Randomly cut springs in a harmonic three-dimensional Lieb lattice: the zero-point energy

Atoms of mass 1 (A) and 2 (B) on the infinite three-dimensional Lieb lattice (A sites at the corners of cubes and B sites on their edges) have one displacement x each. An A site (1/4 of all) has 6 neighbours, and a B site has 2 neighbours. A bond costs ½K(x_i − x_j)², with K = 1. Independently, with probability 1/5, each bond is removed.
Bound the quantum ground-state energy per atom, e, with ħ = 1.

Bounds and ranges, including those in percent, are rounded outwards (lower ends down, upper ends up). Gaps and other percentages come from the printed bounds.

Let ξ = 1 or 0 be the factor on a bond's stiffness, so that ξ_k = ⟨ξᵏ⟩ = 0.8 for every k ≥ 1. With D the force-constant matrix in mass-weighted coordinates, e = ½ tr √D per atom. This is 0.652334 to 0.652377 if every ξ = 1, and 0 if every ξ = 0. It is jointly concave in the ξ's and, as a trace norm, jointly convex in their square roots. By Jensen's inequality, the uniform crystal with ξ = 0.8 gives e ≤ 0.5836, and that with ξ = 0.64 = ⟨√ξ⟩² gives e ≥ 0.5218. The latter is also the energy of two pure domains, up to rounding.

At most μ₀ = 1 mode per atom can have ω > 0. The moments μ_k = tr Dᵏ per atom are sums over closed walks on the springs. Staying on one has the weight K(1/m_i + 1/m_j), and stepping to another at the same atom ±K/m. Using one bond j times brings a factor ξ_j:
μ₁ = (9/4)ξ₁ = 1.8
μ₂ = (27/8)ξ₂ + (63/8)ξ₁² = 7.74
μ₃ = (81/16)ξ₃ + (567/16)ξ₁ξ₂ + 30ξ₁³ = 42.09
μ₄ = (243/32)ξ₄ + (567/8)ξ₁ξ₃ + (1377/32)ξ₂² + (495/2)ξ₁²ξ₂ + 90ξ₁⁴ = 242.559

Now 2e sums ω over the modes, and μ_k sums ω²ᵏ. By Hölder's inequality, e ≤ ½√(μ₀μ₁) ≤ 0.6709 and e ≥ ½√(μ₁³/μ₂) ≥ 0.4340. Polynomials that are nonnegative for ω ≥ 0 and have no odd power beyond ω, summed over the modes, do better:
(ω − 1)²(ω − 2.5)²(ω² + 7ω + 14.75) = ω⁶ − 17ω⁴ + 138.1875ω² − 214.375ω + 92.1875 ≥ 0, so 428.75e ≤ 92.1875μ₀ + 138.1875μ₁ − 17μ₂ + μ₃, or e ≤ 0.5865.
ω(ω − 1)²(ω − 2.5)²(236ω³ + 1652ω² + 3971ω + 3430) = 236ω⁸ − 3522ω⁶ + 17054.75ω⁴ − 35206.25ω² + 21437.5ω ≥ 0, so 42875e ≥ 35206.25μ₁ − 17054.75μ₂ + 3522μ₃ − 236μ₄, or e ≥ 0.5216.

Such polynomials with n double roots need the moments up to μ_2n, and the best roots are Gauss nodes. The moments are exact, from an expansion in the fluctuations of ξ with the listed number of terms.
n | μ_2n/μ_(2n−1) | terms | e ≥ | e ≤ | gap/upper bound | seconds from n − 1 to n
2 | 5.76 | 202 | 0.526 | 0.582 | 9.6% | 0.002
3 | 6.00 | 1294 | 0.5500 | 0.5746 | 4.3% | 0.005
4 | 6.16 | 8213 | 0.5543 | 0.5696 | 2.7% | 0.02
5 | 6.27 | 51059 | 0.5591 | 0.5676 | 1.5% | 0.1
6 | 6.35 | 312768 | 0.5609 | 0.5670 | 1.1% | 1
7 | 6.41 | 1911012 | 0.5615 | 0.5663 | 0.85% | 8
In all, 0.5615 ≤ e ≤ 0.5663.

The random mixture lies 7.5% to 8.6% above two pure domains. At other probabilities, with n = 6:
probability | μ₁ | μ₂ | e ≥ | e ≤ | excess over domains
0.1 | 2.025 | 9.41625 | 0.60847 | 0.61136 | 3.6% to 4.2%
0.25 | 1.6875 | 6.9609375 | 0.5354 | 0.5434 | 9.4% to 11.1%
0.5 | 1.125 | 3.65625 | 0.3891 | 0.3947 | 19.2% to 21.1%
0.75 | 0.5625 | 1.3359375 | 0.21142 | 0.21213 | 29.6% to 30.1%
0.9 | 0.225 | 0.41625 | 0.088828 | 0.088861 | 36.16% to 36.23%